Temple's bound with a proved gap for a 12-site piece of the triangular lattice in the Hubbard model

The sites, with one orbital each, lie on a triangular grid:

 1   2   3   4
   5       6   7
     8   9  10
  11  12

The 19 nearest-neighbour bonds are 1–2–3–4, 6–7, 8–9–10, 11–12, 1–5, 2–5, 3–6, 4–6, 4–7, 5–8, 6–9, 6–10, 7–10, 8–11, 8–12 and 9–12. The Hamiltonian is H = −t Σ hᵢⱼ + U Σ nᵢ↑nᵢ↓, where hᵢⱼ = Σσ (c†ᵢσ cⱼσ + h.c.) hops along a bond. Here t = 1 and U = 2, so energies are in units of t.

With three electrons and total spin 1/2, this finite lattice model has 572 multiplets, with energies E₀ ≤ E₁ ≤ …. We bound E₀ from both sides, using only products of the Hamiltonian with vectors.

Bounds are rounded outwards: lower ones (including Temple's ρ) down, and upper ones (the mean energies) up. Differences and percentages come from the printed numbers.

Temple's inequality says that a state with mean energy m and variance σ² gives E₀ ≥ m − σ²/(ρ − m), provided that m < ρ ≤ E₁. It follows from ⟨(H − E₀)(H − ρ)⟩ ≥ 0. A Ritz value for E₁ is an upper bound, so it can't serve as ρ. But the repulsion is positive, so no level Eⱼ falls as U grows, and at U = 0 all are known. The one-electron levels are −3.43975, −2.54163, −2.12994, −0.82396, −0.19464, 0.36628, 0.68313, 1, 1.53000, 1.59988, 1.70168 and 2.24895. Listing their occupations from the lowest up, the free doublets begin:

level | occupations | energy
E₀ | 21 | −9.42113
E₁ | 201 | −9.00944
E₂ | 12 | −8.52301
E₃–E₄ | 111 | −8.11132
E₅ | 2001 | −7.70346

The free E₁ gives ρ = −9.010, but at U = 2 the best trial state has m = −9.0826625, which leaves little room. So start from E₂ ≥ −8.524 and raise U in steps, with the start and the steps planned from the numerical low spectrum up to the final U. Eⱼ ≥ x means that at most j levels lie below x, so finding i of them in a window under x leaves at most j − i below the window, there and at all larger U. Residuals verify each value to 10⁻⁴ (<0.01 s in all, without the planning).

U | known | eigenvalues found below that | conclusion
2 | E₂ ≥ −8.524 | −8.7489 | E₁ ≥ −8.749

So ρ = −8.749 is valid at U = 2. The trial states are Lanczos vectors grown from the free ground doublet, which has Σ⟨nᵢ↑nᵢ↓⟩ = 0.0002 + 0.0008 + 0.0084 + 0.0192 + 0.0024 + 0.0748 + 2×0.0219 + 0.0281 + 0.0181 + 0.0031 + 0.0118 = 0.2107, and so m ≈ −9.42113 + 2×0.2107. The tridiagonal matrix begins with −9.00, 0.28, −3.03, −2.87, −2.35 on its diagonal and 0.82, 2.31, 2.79, 3.38 beside it. Lehmann's bound is Temple's for the vector of the same Krylov space that makes it highest. Widths are shares of the 0.0837 that m gains in all.

Lanczos steps | m ≥ E₀ | σ² | ρ − m | Temple | width | Lehmann | width
0 | −8.999 | 0.665 | 0.250 | −11.66 | 3179% | −11.66 | 3179%
1 | −9.070 | 0.0404 | 0.321 | −9.20 | 155% | −9.19 | 143%
2 | −9.078 | 0.0104 | 0.329 | −9.110 | 38% | −9.103 | 30%
3 | −9.08042 | 0.005165 | 0.33142 | −9.097 | 20% | −9.0896 | 11%
4 | −9.08161 | 0.00246 | 0.33261 | −9.0891 | 8.9% | −9.0855 | 4.6%
6 | −9.08229 | 0.000605 | 0.33329 | −9.0842 | 2.3% | −9.08317 | 1.1%
8 | −9.08248 | 0.000247 | 0.33348 | −9.08323 | 0.90% | −9.08272 | 0.29%
10 | −9.082600 | 0.000186 | 0.333600 | −9.08316 | 0.67% | −9.082672 | 0.086%
12 | −9.082651 | 0.000036 | 0.333651 | −9.08276 | 0.13% | −9.082666 | 0.018%
15 | −9.0826625 | 0.0000042 | 0.3336625 | −9.082676 | 0.016% | −9.082664 | 0.0018%

Taking E₀ ≈ −9.0826625, after one step the upper bound is off by 0.013 and Temple's by 0.12. The inequality allows the admixed states to sit at ρ, 0.334 above E₀, while their typical excitation energy σ²/(m − E₀) is 0.0404/0.013 ≈ 3.1. Temple's last bound is −9.082676, and Lehmann's best gives −9.082664 ≤ E₀ ≤ −9.0826625. This doublet is nondegenerate, with the next at least 0.3336625 higher.